Contact wells on a line

A particle on the line has H = −d²/dx² − Σgᵢδ(x − xᵢ) (ħ²/2m = 1), with g = (3, −3/2, 3/2) at the points 0, 1, 3. Enclose the lowest energy E₀.

Bounds are rounded outwards (lower ones down, upper ones up). Gaps and percentages come from the rounded numbers as printed.

At fixed values v on the wells, the least ∫(ψ′² + κ²ψ²) is κv·Mv. A stretch of length L adds coth κL to M's diagonal at both ends and −1/sinh κL between them, and a half-line adds 1. So E₀ ≥ −κ² exactly when κM − diag g ≥ 0, and as no off-diagonal entry is positive it is enough that κ(Mv)ᵢ ≥ gᵢvᵢ for one positive v. Rational e^κ makes M rational.

κ = ln 6 gives (coth, 1/sinh) = (37/35, 12/35) for L = 1 and (1297/1295, 72/1295) for L = 2. With v = (1, 1, 1),
  (12/7) ln 6 ≥ 3, as (Mv)₁ = 72/35 − 12/35 = 12/7
  (430/259) ln 6 ≥ −3/2, as (Mv)₂ = −12/35 + 2666/1295 − 72/1295 = 430/259
  (72/37) ln 6 ≥ 3/2, as (Mv)₃ = −72/1295 + 2592/1295 = 72/37
so E₀ ≥ −ln²6 > −3.22.

κ = ln(9/2) gives (coth, 1/sinh) = (85/77, 36/77) for L = 1 and (6577/6545, 648/6545) for L = 2. With v = (5, 1, 1),
  (774/77) ln(9/2) ≥ 15, as (Mv)₁ = 810/77 − 36/77 = 774/77
  −(2146/6545) ln(9/2) ≥ −3/2, as (Mv)₂ = −180/77 + 13802/6545 − 648/6545 = −2146/6545
  (162/85) ln(9/2) ≥ 3/2, as (Mv)₃ = −648/6545 + 13122/6545 = 162/85
so E₀ ≥ −ln²(9/2) > −2.27.

κ = ln 4 gives (coth, 1/sinh) = (17/15, 8/15) for L = 1 and (257/255, 32/255) for L = 2. Then v = (1, 0, 0) has Mv = (32/15, −8/15, 0), and κv·Mv = (32/15) ln 4 < 3 = Σgv². So E₀ ≤ −ln²4 < −1.92.

So −2.27 ≤ E₀ ≤ −1.92, a gap of 16% of |E₀|. Numerically (uncertified) E₀ ≈ −2.171. On the same scale the lower bounds −3.22 and −2.27 miss it by 48% and 4.6%, and the upper by 12%.